Casimir bounds for spins 1 on a ring of 9 with third-neighbour bonds

All 9 sites have spin s = 1. H = Σ J Sᵢ·Sⱼ over 18 bonds:
J = 2 on 1–2, 1–9, 2–3, 3–4, 4–5, 5–6, 6–7, 7–8, 8–9
J = −1 on 1–4, 1–7, 2–5, 2–8, 3–6, 3–9, 4–7, 5–8, 6–9
Bound E₀, the lowest of its 19,683 energies, by splitting H into solvable pieces.

Bounds are rounded outwards (lower ones down, upper ones up). Gaps, the slack and its shares come from the printed numbers.

If H is a sum of pieces, E₀ is at least the sum of their lowest eigenvalues. S(A) sums the spins on the sites A, so S(A)² = Σ s(s+1) + 2Σ Sᵢ·Sⱼ. Two such spins of sizes a and b, coupled to c (written a ⊗ b → c), have S(A)·S(B) = [c(c+1) − a(a+1) − b(b+1)]/2. Images are under the 18 symmetries generated by (2 9)(3 8)(4 7)(5 6) and (1 2 3 4 5 6 7 8 9).

Minimizing each bond, E₀ ≥ −9×2×1×(1 + 1) − 9×1×1 = −45. That would need S₁·S(2,9) = −2×2 = −4, below its minimum −3.

A star is a site with some of its neighbours. A linear program shares the couplings among stars:
  S₁·S(2,9) ≥ −1×(2 + 1) = −3 [9 images]
  −S₁·S₄ ≥ −1×1 = −1; likewise S₁·S₇, S₂·S₅, S₂·S₈, S₃·S₆, S₃·S₉, S₄·S₇, S₅·S₈ and S₆·S₉
Pairs in several pieces get their full J: 2×1 = 2 on 1–2 (and pairs equivalent by symmetry). So E₀ ≥ −9×3 − 9×1 = −36. Triangles such as S(1,4,7)² gain nothing. Bicliques such as S(1,3)·S(2,4,9) gain nothing.

S(A)², S(B)² and S(A)·S(B) commute, so mixed pieces are solvable too, bonded or not:
  −(8/21) S₁·S(3,4,7,8) + (2/21) S(3,4,7,8)² is least at 1 ⊗ 2 → 3: −(8/21)×2 + (2/21)×6 = −4/21 [9 images]
  −(2/7) S₁·S(4,5,6,7) + (1/14) S(4,5,6,7)² is least at 1 ⊗ 2 → 3: −(2/7)×2 + (1/14)×6 = −1/7 [9 images]
  (5/21) S(1,2)·S(3,9) + (5/14) S(1,2)² is least at 1 ⊗ 2 → 1: (5/21)×(−3) + (5/14)×2 = 0 [9 images]
Pairs in several pieces get their full J: 5/7 + 2×5/21 + 2×4/21 + 3×1/7 = 2 on 1–2; 2×5/21 + 2×1/7 − 2×8/21 = 0 on 1–3; 4/21 + 1/7 − 2×2/7 − 2×8/21 = −1 on 1–4; 3×4/21 − 2×2/7 = 0 on 1–5 (and pairs equivalent by symmetry). Subtract the squares' s(s+1) terms, (87/7)×2 = 174/7. So E₀ ≥ −9×4/21 − 9×1/7 − 174/7 = −195/7.

Any state's mean energy bounds E₀ from above. A collinear state with 2, 5, 8 down frustrates 1–9, 3–4, 6–7 and gives −6×2 − 9×1 + 3×2 = −15. In a coupled state Sᵢ acts as gᵢS(A) (projection theorem), with g = 1 at first. Joining A to B adds the energy K times the product S(A)·S(B), where K = Σ J gᵢgⱼ over the bonds between them:
  Align S(1,4,7) to 3: g = 1/3, inner bonds −3×1×1 = −3.
  Align S(2,5,8) to 3: g = 1/3, inner bonds −3×1×1 = −3.
  Align S(3,6,9) to 3: g = 1/3, inner bonds −3×1×1 = −3.
  S(2,5,8) with S(3,6,9), 3 ⊗ 3 → 3: product (12 − 12 − 12)/2 = −6, K = 3×2×(1/3)×(1/3) = 2/3, energy −4; g scales by 1/2 and 1/2.
  S(1,4,7) with S(2,3,5,6,8,9), 3 ⊗ 3 → 0: product (0 − 12 − 12)/2 = −12, K = 6×2×(1/6)×(1/3) = 2/3, energy −8.
So E₀ ≤ −3×3 − 4 − 8 = −21, with S = 0.

method | certified E₀ | relative gap to −23.773
18 bonds | ≥ −45.000 | 89%
+ 99 stars | ≥ −36.000 | 51%
+ 3 triangles | ≥ −36.000 | 51%
+ 27 bicliques | ≥ −36.000 | 51%
27 pieces as above | ≥ −27.858 | 17%
SDP, ⟨O†O⟩ ≥ 0 for O linear in the spins (4 moments, <0.1 s) | ≥ −36.001 | 51%
SDP, O quadratic (54 moments, <0.1 s) | ≥ −24.585 | 3.4%
collinear | ≤ −15.000 | 37%
coupled | ≤ −21.000 | 12%
diagonalization (blocks ≤ 750, 0.5 s) | −23.774 to −23.773 | 0

Uncertified ⟨Sᵢ·Sⱼ⟩, averaged over images, in the ground state (coupled state in brackets): −1.129 (−0.667) on 1–2, 0.383 (1.000) on 1–4. The last split's slack, −23.773 + 27.858 = 4.085, divides among its pieces by how far their means in that state (from unrounded correlations) exceed their minima:
piece | mean | minimum | share with images
−(2/7) S₁·S(4,5,6,7) + (1/14) S(4,5,6,7)² | 0.066 | −1/7 | 46%
−(8/21) S₁·S(3,4,7,8) + (2/21) S(3,4,7,8)² | −0.029 | −4/21 | 36%
(5/21) S(1,2)·S(3,9) + (5/14) S(1,2)² | 0.083 | 0 | 18%

Diagonalization finds S = 0 for the ground state. It puts other total spins, led by 1, above −22.365, so at least 1.408 higher.